Replacing the long-range repulsion in a 14-dot piece of the square lattice by a short-range lower bound

The dots, with one orbital each, lie on a square grid:

                     1   2
 3   4   5   6   7   8   9
10  11          12  13  14

The 17 nearest-neighbour bonds are 1–2, 3–4–…–9, 10–11, 12–13–14, 1–8, 2–9, 3–10, 4–11, 7–12, 8–13 and 9–14. The Hamiltonian is H = −t Σ hᵢⱼ + U Σ nᵢ↑nᵢ↓ + Σ Vᵢⱼnᵢnⱼ, where hᵢⱼ = Σσ (c†ᵢσ cⱼσ + h.c.) hops along a bond. Here t = 1 and U = 8, so energies are in units of t. The last sum has each pair of dots once. At r spacings apart, Vᵢⱼ is 4/r rounded to 0.01.

E₀ is the lowest energy of this finite extended Hubbard model with three electrons. How much of the repulsion can a short-range model keep, while staying below it as an operator?

Bounds are rounded outwards (lower ones down, upper ones up), and the uniform repulsion W is rounded down. Errors come from the printed numbers.

Up to one-body terms the repulsion is ½Σᵢⱼ Vᵢⱼnᵢnⱼ, with Vᵢᵢ = U. Some of its rows are:
dot 1: 8.00, 4.00, 0.78, 0.97, 1.26, 1.79, 2.83, 4.00, 2.83, 0.74, 0.89, 1.79, 2.00, 1.79
dot 2: 4.00, 8.00, 0.66, 0.78, 0.97, 1.26, 1.79, 2.83, 4.00, 0.63, 0.74, 1.41, 1.79, 2.00
dot 3: 0.78, 0.66, 8.00, 4.00, 2.00, 1.33, 1.00, 0.80, 0.67, 4.00, 2.83, 0.97, 0.78, 0.66
dot 4: 0.97, 0.78, 4.00, 8.00, 4.00, 2.00, 1.33, 1.00, 0.80, 2.83, 4.00, 1.26, 0.97, 0.78
dot 5: 1.26, 0.97, 2.00, 4.00, 8.00, 4.00, 2.00, 1.33, 1.00, 1.79, 2.83, 1.79, 1.26, 0.97
dot 6: 1.79, 1.26, 1.33, 2.00, 4.00, 8.00, 4.00, 2.00, 1.33, 1.26, 1.79, 2.83, 1.79, 1.26

Put xᵢ = nᵢ − ρᵢ, with ρ = (0.18, 0.28, 0.28, 0.23, 0.05, 0.09, 0.23, 0.25, 0.3, 0.27, 0.19, 0.2, 0.25, 0.2) rounded from the density of H's numerical ground state, so that Σxᵢ = 0; all eigenvalues below are on such neutral vectors. If V − W is positive semidefinite on them, dropping ½x·(V − W)x can only lower the energy. This is Onsager's argument, and it leaves the repulsion W and a one-body potential. The simpler model's ground state, tried in the full H, also gives an upper bound. A uniform on-site W can be as large as V's least eigenvalue, 2.246, whose charge pattern is (0.22, −0.21, 0.05, −0.09, 0.12, −0.18, 0.34, −0.54, 0.39, −0.03, 0.04, −0.22, 0.39, −0.28). With W = 2.24, the dropped term's mean in H's numerical ground state is spread over V's eigenvectors as follows.

eigenvalue v | ⟨x²⟩ along it | ½(v − 2.24)⟨x²⟩
2.246 | 0.2390 | 0.001
2.609 | 0.1966 | 0.036
2.996 | 0.2085 | 0.079
3.240 | 0.2125 | 0.106
3.772 | 0.2001 | 0.153
4.190 | 0.2275 | 0.222
4.833 | 0.2326 | 0.302
5.136 | 0.2123 | 0.307
5.195 | 0.2256 | 0.333
7.039 | 0.1415 | 0.340
8.628 | 0.1319 | 0.421
10.569 | 0.0865 | 0.360
18.161 | 0.0139 | 0.111

A small semidefinite program then chooses, for each of three ranges, a W that is positive semidefinite on neutral vectors and makes that mean nearly least, and V − W ⪰ 0 is checked exactly after rounding. The longest-ranged W is not shown. The table has each entry where some W isn't 0.

dot or pair | V | W on-site | W up to one bond
1 | 8.00 | 2.07 | 4.77
2 | 8.00 | 4.14 | 5.49
3 | 8.00 | 2.32 | 5.57
4 | 8.00 | 2.77 | 4.10
5 | 8.00 | 0.08 | 4.79
6 | 8.00 | 3.99 | 4.99
7 | 8.00 | 1.66 | 3.74
8 | 8.00 | 2.17 | 3.98
9 | 8.00 | 0.84 | 3.91
10 | 8.00 | 3.62 | 5.70
11 | 8.00 | 2.08 | 4.41
12 | 8.00 | 4.28 | 4.01
13 | 8.00 | 0.75 | 4.72
14 | 8.00 | 4.24 | 5.75
1–2 | 4.00 | 0 | 1.50
1–8 | 4.00 | 0 | 0.99
2–9 | 4.00 | 0 | 1.05
3–4 | 4.00 | 0 | 1.02
3–10 | 4.00 | 0 | 1.66
4–5 | 4.00 | 0 | 1.23
4–11 | 4.00 | 0 | 0.40
5–6 | 4.00 | 0 | 1.79
6–7 | 4.00 | 0 | 1.04
7–8 | 4.00 | 0 | 0.97
7–12 | 4.00 | 0 | 0.43
8–9 | 4.00 | 0 | 0.28
8–13 | 4.00 | 0 | 0.75
9–14 | 4.00 | 0 | 1.17
10–11 | 4.00 | 0 | 1.31
12–13 | 4.00 | 0 | 1.04
13–14 | 4.00 | 0 | 1.59

Each interacting model's energy is certified by Cholesky factorization in every spin sector, in about 0.2 s. The best determinant found gives −2.427, which is 0.267 above the last row's upper bound. Errors are measured from that bound, as shares of this correlation energy.

W | largest eigenvalue of V − W | dropped term's mean in H's state | Σ⟨nᵢ↑nᵢ↓⟩ in the simpler model | E₀ ≥ | E₀ ≤ | lower bound's error
none (Hartree) | 18.16 | 5.379 | 0.32 | −9.762 | 3.368 | 2647%
uniform on-site | 15.92 | 2.771 | 0.11 | −6.444 | −0.067 | 1404%
on-site | 15.88 | 2.413 | 0.48 | −6.913 | 5.502 | 1580%
up to one bond | 11.05 | 0.640 | 0.04 | −3.633 | −1.718 | 352%
up to two bonds | 5.91 | 0.182 | 0.02 | −2.923 | −2.593 | 86%
all of V | 0.00 | 0.000 | 0.02 | −2.695 | −2.694 | –

A lower bound loses the dropped mean plus whatever the simpler model gains by relaxing: in the row “on-site”, 2.413 + 1.806 = 4.219. Cutting V off in the fluctuations x, while keeping the one-body potential, isn't safe. Taking U alone or U and the bonds' Vᵢⱼ as W leaves least eigenvalues of −5.75 and −4.85 in V − W, and gives energies of about 0.708 and −1.638, both above E₀.